How much frustration a ferromagnet on the frustrated bilayer honeycomb lattice survives, J = (−1, J₂, −0.25)

Spins 1/2 sit on the infinite frustrated bilayer honeycomb lattice. Its 2D cell has four sites (A1 to A4), and A4(−1,0) is A4 shifted by (−1,0) cells. Each cell's 14 bonds form three symmetry classes:
class 1, J₁ = −1: A1–A4, A1–A4(−1,0), A1–A4(0,−1), A2–A3, A2–A3(1,0), A2–A3(0,1) (in a layer, making separate nets)
class 2, J₂ > 0: A1–A3, A2–A4 (rungs, making dimers)
class 3, J₃ = −0.25: A1–A2, A1–A2(−1,0), A1–A2(0,−1), A3–A4, A3–A4(−1,0), A3–A4(0,−1) (diagonals between the layers, making separate nets)
H = Σ J Sᵢ·Sⱼ counts each bond once, with ħ = 1. Bound J₂*, the largest J₂ at which the fully polarized state is a ground state.

Bounds are rounded outwards (lower ones down, upper ones up), and a tiny safety margin can shift even round values. Gaps and percentages come from the printed bounds.

Let p₁, p₂, p₃ average the singlet projector Π = 1/4 − S·S by class. A cell's energy exceeds the polarized state's by 6p₁ − 2J₂p₂ + 1.5 p₃. Three spins obey aΠ₁₂ + bΠ₂₃ ≥ Π₁₃/(1/a + 1/b) for a, b > 0, like conductances in series. The path A1–A4–A3 spans a class-2 bond. Sharing each ferromagnetic coupling among that path's symmetry copies gives 3 to its one class-1 bond and 3/4 to its one class-3 bond. So J₂* ≥ 1/(1/3 + 4/3) = 3/5.

To test a magnon, tilt the spins by small angles proportional to u = 0, 1, 1, 0 on A1, A2, A3, A4 in every cell. A bond's Π is then proportional to (Δu)², and by class Σ(Δu)² is 0, 2 × 1² = 2 and 6 × 1² = 6. So J₂* ≤ (0.25 × 6)/2 = 3/4 = 0.75.

Each of these optimized states lies below the polarized one for J₂ over its entry, by interval arithmetic.
state | J₂* ≤
four unentangled spins, repeated by (1,0) (0,1), with p₂ = 0.50 | 0.751
one 16-site cluster, repeated by (2,0) (0,2), with p₂ = 0.72 | 0.663
one 12-site cluster joined by three 4-site gates, repeated by (1,1) (1,−2), with p₂ = 0.75 | 0.665
A search for compact bound states of two, three or four magnons found none that beats one magnon.

Spread the coefficients of 6p₁ − 2J₂p₂ + 1.5 p₃ over a cluster to make an operator W, perhaps with added terms whose weights cancel over equivalent places. If W ≥ 0, then summing its symmetry copies shows that no state lies below the polarized one, so J₂* ≥ J₂. Here are six of 45 clusters tried with tuned weights, each the best trade-off of bound and simplicity in its size range, except III, picked as a weaker contrast:
I, A1 with two of its seven neighbours: A1, A4, A3
II, A1 with five of its seven neighbours and two further sites: A1, A3, A4(−1,0), A4(0,−1), A2(−1,0), A2(0,−1), A1(1,−1), A1(−1,1)
III, a class-2 bond with its six neighbours: A1, A3, A2, A4, A2(−1,0), A2(0,−1), A4(−1,0), A4(0,−1)
IV, a tetrahedron with six of its eight neighbours: A1, A2, A3, A4, A1(1,0), A1(0,1), A3(1,0), A3(0,1), A2(−1,0), A2(0,−1)
V, a tetrahedron with six of its eight neighbours and two further sites: A1, A2, A3, A4, A1(1,0), A1(0,1), A3(1,0), A3(0,1), A2(−1,0), A2(0,−1), A2(1,−1), A2(−1,1)
VI, a triangle with its nine neighbours and two further sites: A1, A2, A3, A4, A2(−1,0), A2(0,−1), A4(−1,0), A4(0,−1), A3(1,0), A3(0,1), A1(1,0), A1(0,1), A3(−1,0), A3(0,−1)
The table has the best J₂ at which a search by Newton's method certified each, to 0.001, with the number of free weights in brackets.
cluster | sites | equal weights | tuned weights | added pair terms | added four-site terms | gap relative to 0.663 | seconds
I | 3 | 0.599 | none free | none free | not run | 9.7% | <0.1
II | 8 | 0.622 | 0.627 (5) | 0.628 (8) | 0.628 (40) | 5.3% | 0.7
III | 8 | 0.615 | 0.624 (1) | none free | none free | 5.9% | 0.6
IV | 10 | 0.599 | 0.633 (10) | 0.634 (18) | not run | 4.4% | 1
V | 12 | 0.622 | 0.636 (12) | 0.638 (27) | not run | 3.8% | 12
VI | 14 | 0.610 | 0.638 (15) | 0.639 (38) | not run | 3.6% | 20

At J₂ = 0.63, number the sites of IV from 1 to 10 and share out these weights evenly:
Π, class 1, total 6: 1.7 over 1–4; 0.8 over 2–3; 1.4 over 2–7, 2–8; 0.1 over 3–9, 3–10; 2 over 4–5, 4–6
Π, class 2, total −1.26: −0.3 over 1–3; −0.66 over 2–4; −0.3 over 5–7, 6–8
Π, class 3, total 1.5: 0.3 over 1–2; 0 over 1–9, 1–10; 0.5 over 2–5, 2–6; 0.3 over 3–4; 0.4 over 4–7, 4–8
Interval Cholesky factorization proves W ≥ 0.0022 outside the polarized multiplet, where it vanishes, so J₂* ≥ 0.63. The table's 0.633 comes from a separate certificate at that J₂, with the weights tuned to seven decimals.

The best lower bound is the table's entry for VI with added pair terms, whose certificate isn't printed. So 0.639 ≤ J₂* ≤ 0.663. Cluster VI closes 62% of the distance from 0.6 to 0.663. The softest single magnon found would put the threshold at 0.750, which the state of one 16-site cluster proves too high by at least 0.087.